Energy bounds for the spin-½ transverse-field Ising chain with period-doubling bonds

An infinite chain has spins Sₙ of length ½ (ħ = 1). A bond of type A adds −SˣₙSˣₙ₊₁ to H, and one of type B adds −0.5 SˣₙSˣₙ₊₁. Each site adds −0.25 Sᶻₙ. The letters are those of the infinite word that A → AB, B → AA generates. Bound the ground-state energy per site, e.

Bounds are rounded outwards (lower ones down, upper ones up). Gaps come from the printed bounds.

The word begins ABAAABABABAAABAAABAAABAB. The letter counts transform by [[1, 2], [1, 0]], with leading eigenvalue 2, so A and B have frequencies 2/3 and 1/3. Counting longer words in the substituted ones gives theirs likewise. Share each term equally among the windows of three spins that hold it. H is the sum of the windows' operators, so e is at least the mean of their lowest levels.

bonds | frequency | operator | lowest level
AA | 1/3 | −0.5 Sˣ₁Sˣ₂ − 0.5 Sˣ₂Sˣ₃ − (1/12) Sᶻ₁ − (1/12) Sᶻ₂ − (1/12) Sᶻ₃ | −0.2715
AB | 1/3 | −0.5 Sˣ₁Sˣ₂ − 0.25 Sˣ₂Sˣ₃ − (1/12) Sᶻ₁ − (1/12) Sᶻ₂ − (1/12) Sᶻ₃ | −0.2192
BA | 1/3 | −0.25 Sˣ₁Sˣ₂ − 0.5 Sˣ₂Sˣ₃ − (1/12) Sᶻ₁ − (1/12) Sᶻ₂ − (1/12) Sᶻ₃ | −0.2192

So e ≥ −0.2367.

On four spins equal shares give −0.2337. Shares may depend on the word, if they still add up along the chain. These optimized and rounded ones do better:

bonds | frequency | operator | lowest level
AAA | 1/6 | −0.26 Sˣ₁Sˣ₂ − 0.48 Sˣ₂Sˣ₃ − 0.26 Sˣ₃Sˣ₄ − 0.04 Sᶻ₁ − 0.08 Sᶻ₂ − 0.1 Sᶻ₃ − 0.03 Sᶻ₄ | −0.2673
AAB | 1/6 | −0.26 Sˣ₁Sˣ₂ − 0.7 Sˣ₂Sˣ₃ − 0.22 Sˣ₃Sˣ₄ − 0.04 Sᶻ₁ − 0.12 Sᶻ₂ − 0.18 Sᶻ₃ − 0.03 Sᶻ₄ | −0.3288
ABA | 1/3 | −0.04 Sˣ₁Sˣ₂ − 0.06 Sˣ₂Sˣ₃ − 0.04 Sˣ₃Sˣ₄ − 0.02 Sᶻ₂ − 0.02 Sᶻ₃ − 0.01 Sᶻ₄ | −0.0405
BAA | 1/6 | −0.22 Sˣ₁Sˣ₂ − 0.7 Sˣ₂Sˣ₃ − 0.26 Sˣ₃Sˣ₄ − 0.02 Sᶻ₁ − 0.16 Sᶻ₂ − 0.12 Sᶻ₃ − 0.03 Sᶻ₄ | −0.3210
BAB | 1/6 | −0.22 Sˣ₁Sˣ₂ − 0.92 Sˣ₂Sˣ₃ − 0.22 Sˣ₃Sˣ₄ − 0.02 Sᶻ₁ − 0.2 Sᶻ₂ − 0.2 Sᶻ₃ − 0.03 Sᶻ₄ | −0.3833

So e ≥ −0.2303.

From above, cut the chain into blocks in symmetrized ground states, so that cut bonds average to zero. For example, open blocks have ground energies −0.354 for A, −0.280 for B, −0.857 for AAA, −0.766 for AAB, −0.757 for ABA and −0.679 for BAB. Optimized cuts give e ≤ −0.176 for blocks of up to 2 spins, −0.205 for 4, −0.210 for 6, −0.215 for 8, −0.216 for 10, −0.2196 for 12 and −0.2202 for 14. With up to six, the main blocks are ABAAA (38% of the spins), AAABA (37%) and AAA (17%). After 10 substitutions A and B become blocks of 1024 and 1024 spins that tile the chain with the frequencies of A and B. On them, matrix-product states of bond dimension 16 have energies of at most −233.30 and −233.30, so the mean energy over the mean length gives e ≤ −0.22783.

In the optimized lower bounds below, each window may pass to the next any operator on their common spins, which can beat the shares printed above. A gap is the distance to −0.22783, as a fraction of |e| ≈ 0.22783.

spins | words | equal shares | gap | optimized | gap | time
3 | 3 | −0.2367 | 3.9% | −0.2330 | 2.3% | 0.08 s
4 | 5 | −0.2337 | 2.6% | −0.2300 | 0.95% | 0.2 s
5 | 6 | −0.2322 | 1.9% | −0.22875 | 0.40% | 0.3 s
6 | 8 | −0.2314 | 1.6% | −0.22838 | 0.24% | 3 s

Hence −0.22838 ≤ e ≤ −0.22783. The lower bound comes from the optimized windows of six spins in this table, by a separate certificate that is not printed.